Lower bounds from smaller clusters, for a biexciton with hole masses 8 and 1 and electron mass 1 in a plane

Four point charges move in a continuous plane, with H = Σ pᵢ²/2mᵢ + Σᵢ<ⱼ qᵢqⱼ/rᵢⱼ and ħ = 1. Particles 1 to 4 have charges +1, +1, −1, −1 and masses 8, 1, 1, 1. E is the bottom of the spectrum, at zero total momentum, with identical particles symmetric in space. Labels such as 13 name groups of particles. Bound E by splitting H.

Bounds are rounded outwards (lower ones down, upper ones up). Gaps, and percentages of them, come from the printed numbers.

If H is split into pieces, E is at least the sum of their ground energies. An attraction −g/r with kinetic energy νk²/2, where the momentum k is conjugate to the separation, has the ground energy −2g²/ν. An isolated pair has ν = 1/mᵢ + 1/mⱼ:
attracting pairs | g | ν | energy alone
13, 14 | 1 | 1.125 | −16/9
23, 24 | 1 | 2 | −1

Drop the repulsions (12, 34) and divide each particle's kinetic energy equally among its attractions. Rounded down, the pairs get ν₁₃ = ν₁₄ = 0.5625; ν₂₃ = ν₂₄ = 1, so E ≥ −2[2 × 1/0.5625 + 2 × 1/1] ≥ −11.112. Better, particle 1 gives 0.5 to 13 and 0.5 to 14; 2 gives 0.5 to 23 and 0.5 to 24; 3 gives 0.72 to 13 and 0.28 to 23; 4 gives 0.72 to 14 and 0.28 to 24. Then ν₁₃ = ν₁₄ = 0.7825; ν₂₃ = ν₂₄ = 0.78, and E ≥ −2[2 × 1/0.7825 + 2 × 1/0.78] ≥ −10.241.

At zero total momentum p₁ can be eliminated, and any combination Σcₙpₙ with cⱼ − cᵢ = 1 (and c₁ = 0) is conjugate to the separation of i and j. A semidefinite program picks
k₁₃ = 0.32p₂ + p₃ + 0.12p₄, ν₁₃ = 0.913
k₁₄ = 0.32p₂ + 0.12p₃ + p₄, ν₁₄ = 0.913
k₂₃ = −0.62p₂ + 0.38p₃ − 0.11p₄, ν₂₃ = 1.218
k₂₄ = −0.62p₂ − 0.11p₃ + 0.38p₄, ν₂₄ = 1.218
To three decimals, Σνk² is 1.123p₂² + 1.117p₃² + 1.117p₄² + 0.247p₂·p₃ + 0.247p₂·p₄ + 0.235p₃·p₄, and twice the kinetic energy is 1.125p₂² + 1.125p₃² + 1.125p₄² + 0.25p₂·p₃ + 0.25p₂·p₄ + 0.25p₃·p₄. Unrounded, the latter minus the former is positive semidefinite. So E ≥ −2[2 × 1/0.913 + 2 × 1/1.218] ≥ −7.666.

A triple can also keep part of a repulsion. Each takes a positive part of the kinetic form, which fixes its three ν (rounded here, with their shares of the isolated values; the rest of each is spent in triples that lack that pair). Its energy is at least inf (hφ)/φ for its Hamiltonian h and any φ > 0 (Barta). Here log φ is a polynomial of 255 terms in compactified distances, and Bernstein expansions verify the infimum. With optimized shares:
134: potential −0.63/r₁₃ − 0.63/r₁₄ + 0.75/r₃₄, with ν₁₃ = 0.6041 (54%), ν₁₄ = 0.6041 (54%), ν₃₄ = 0.6113 (31%). Its pair 13 alone would have −1.314, and the triple is above −1.3574.
234: potential −0.27/r₂₃ − 0.27/r₂₄ + 0.25/r₃₄, with ν₂₃ = 0.4809 (24%), ν₂₄ = 0.4809 (24%), ν₃₄ = 0.0493 (2.5%). Its pair 23 alone would have −0.3032, and the triple is above −0.3986.
123 (and likewise 124): potential −0.37/r₁₃ − 0.73/r₂₃ + 0.5/r₁₂, with ν₁₃ = 0.4835 (43%), ν₂₃ = 1.2131 (61%), ν₁₂ = 0.2444 (22%). Its pair 23 alone would have −0.8786, and the triple is above −0.9307.
So E ≥ −1.3574 − 0.3986 − 2 × 0.9307 ≥ −3.618.

From above, 200 correlated Gaussians give E ≤ −3.076, in ball arithmetic. Relative to that energy:
pieces | E ≥ | gap | seconds
pairs, equal shares | −11.112 | 261% | –
pairs, tuned shares | −10.241 | 233% | –
pairs, mixed momenta | −7.666 | 149% | 0.03
triples | −3.618 | 18% | 150
Thus −3.618 ≤ E ≤ −3.076, from the row for triples. Triples close 88% of the gap that pairs leave.

The rest is uncertified. The triples' own trial energies add up to −3.568, so up to about 9.2% of their gap comes from bounding them, and the rest from the splitting. With the repulsions dropped, the best triples would give about −7.28. In the Gaussian state the repulsion is 1.19 (12) and 1.25 (34), or 53% of the pairs' gap of 4.590. Each triple's mean in that state exceeds its bound. The last column is the loss, relative to |E|, of the best splitting without that triple and its copies.
triple | mean | excess, over all copies | loss without it
134 | −1.2005 | 0.1569 | 19%
234 | −0.2784 | 0.1202 | 6.6%
123 (×2) | −0.7986 | 0.2642 | 54%

The relaxations' optimal ⟨1/r⟩, beside the Gaussian state's:
pairs | coupling | pairs' optimum | triples' optimum | Gaussians
12 | +1 | dropped | 1.1 | 1.19
13, 14 | −1 | 4.38 | 2.7 | 2.64
23, 24 | −1 | 3.28 | 1.9 | 1.66
34 | +1 | dropped | 0.91 | 1.25